Lowest level of a polyomino of 15 squares with free and hard walls

A B · · ·
C D E · ·
F G H I J
K L M N O

In the union of these 15 unit squares, a particle has the energy ∫|∇ψ|² + ∮αψ², so that ∂ψ/∂n + αψ = 0 on the boundary. Here α = ∞ (hard, ψ = 0) along the left of ACFK, the bottom of KLMNO and the top of E; and α = 0 (free, or Neumann) on every other wall. Bound the lowest eigenvalue λ, in the continuum. How does λ respond to a change of one wall?

Bounds are rounded outwards (lower ones down, upper ones up). Gaps come from the printed bounds.

Along a straight run of squares, the energy per unit probability is at least the lowest level of an interval with the same length and end coefficients.

direction | runs | length | α at the ends | level ≥
along x | AB | 2 | 0, ∞ | 0.616
along x | CDE | 3 | 0, ∞ | 0.274
along x | FGHIJ, KLMNO | 5 | 0, ∞ | 0.098
along y | ACFK, BDGL | 4 | 0, ∞ | 0.154
along y | EHM | 3 | ∞, ∞ | 1.096
along y | IN, JO | 2 | 0, ∞ | 0.616

No square's two runs are cheaper than F's, so slicing gives λ ≥ 0.252.

From above, try a piecewise bilinear ψ with these corner values:

 0  1  1  ·  ·  ·
 0  1  0  0  ·  ·
 0  2  4  8 14 16
 0  2  4  7 10 11
 0  0  0  0  0  0

Summed over A to O, ∫|∇ψ|² = (6 + 4 + 16 + 48 + 256 + 24 + 24 + 76 + 168 + 136 + 16 + 64 + 204 + 456 + 664)/6 = 1081/3 and ∫ψ² = (12 + 22 + 28 + 132 + 448 + 48 + 336 + 1228 + 3504 + 5920 + 16 + 112 + 372 + 876 + 1324)/36 = 7189/18. So λ ≤ 6486/7189 ≤ 0.9023.

Hersch's method gives each shared edge its own number p, and adds p∫ψ² over that edge to the energy on one side and −p∫ψ² on the other, which changes nothing in total. Each square then separates into intervals with these Robin coefficients at their ends (α at walls), and λ is at least the lowest square's level. The table gives each interval's two coefficients and its ground state, with rounded constants and coordinates measured within the square, and adds up the exact levels, each rounded down.

square | x ends: ground state | y ends: ground state | level ≥
A | (∞, −0.74): sin(0.861x) | (0.06, 0): cos(0.243(1−y)) | 0.740 + 0.058 = 0.798
B | (0.74, 0): cos(0.767(1−x)) | (0.22, 0): cos(0.453(1−y)) | 0.588 + 0.204 = 0.792
C | (∞, −0.78): sin(0.795x) | (0.24, −0.06): cos(0.395y − 0.55) | 0.631 + 0.156 = 0.787
D | (0.78, 0.44): cos(1.04x − 0.64) | (−0.06, −0.22): cosh(0.542y − 0.11) | 1.085 − 0.294 = 0.791
E | (−0.44, 0): cosh(0.716(1−x)) | (−0.52, ∞): sin(1.14(1−y)) | −0.513 + 1.309 = 0.796
F | (∞, −0.83): sin(0.702x) | (0.78, −0.24): cos(0.546y − 0.96) | 0.492 + 0.298 = 0.790
G | (0.83, −0.36): sin(0.384x + 0.43) | (0.71, 0.06): cos(0.800y − 0.73) | 0.147 + 0.640 = 0.787
H | (0.36, −0.5): cosh(0.579x + 0.73) | (0.73, 0.52): cos(1.06y − 0.60) | −0.336 + 1.122 = 0.786
I | (0.5, −0.19): cos(0.441x − 0.85) | (0.75, 0): cos(0.771(1−y)) | 0.194 + 0.594 = 0.788
J | (0.19, 0): cos(0.423(1−x)) | (0.78, 0): cos(0.783(1−y)) | 0.178 + 0.613 = 0.791
K | (∞, −0.94): sin(0.422x) | (∞, −0.78): sin(0.795y) | 0.177 + 0.631 = 0.808
L | (0.94, −0.5): sinh(0.162x + 0.17) | (∞, −0.71): sin(0.906y) | −0.027 + 0.821 = 0.794
M | (0.5, −0.32): sin(0.137x + 0.27) | (∞, −0.73): sin(0.876y) | 0.018 + 0.767 = 0.785
N | (0.32, −0.18): cos(0.281x − 0.85) | (∞, −0.75): sin(0.845y) | 0.078 + 0.713 = 0.791
O | (0.18, 0): cos(0.412(1−x)) | (∞, −0.78): sin(0.795y) | 0.169 + 0.631 = 0.800

Hence λ ≥ 0.785, set by M. Subdividing tightens this. Each row below uses the optimal p on its grid for the lower bound, and Rayleigh–Ritz with piecewise biquadratic functions for the upper one. Graded parts grow as 1:3:5:… from both ends.

parts per side | numbers p | functions | lower | upper | gap/upper | time
1 | 21 | 57 | 0.791 | 0.838 | 5.6% | 10 ms
2 equal | 102 | 235 | 0.808 | 0.834 | 3.1% | 40 ms
4 graded | 444 | 951 | 0.8202 | 0.8301 | 1.2% | 70 ms
8 graded | 1848 | 3823 | 0.8248 | 0.8287 | 0.47% | 0.3 s
16 graded | 7536 | 15327 | 0.8266 | 0.8282 | 0.19% | 1.6 s

With a single wall changed, the same two methods give these enclosures of λ, for seven of the eight walls.

wall | α | lower | upper
bottom of KLMNO | ∞ → 0 | 0.1761 | 0.1766
top of E | ∞ → 0 | 0.5797 | 0.5798
left of ACFK | ∞ → 0 | 0.384 | 0.396
right of E | 0 → ∞ | 0.935 | 0.948
top of AB | 0 → ∞ | 0.8374 | 0.8383
right of JO | 0 → ∞ | 1.115 | 1.133
top of IJ | 0 → ∞ | 1.245 | 1.276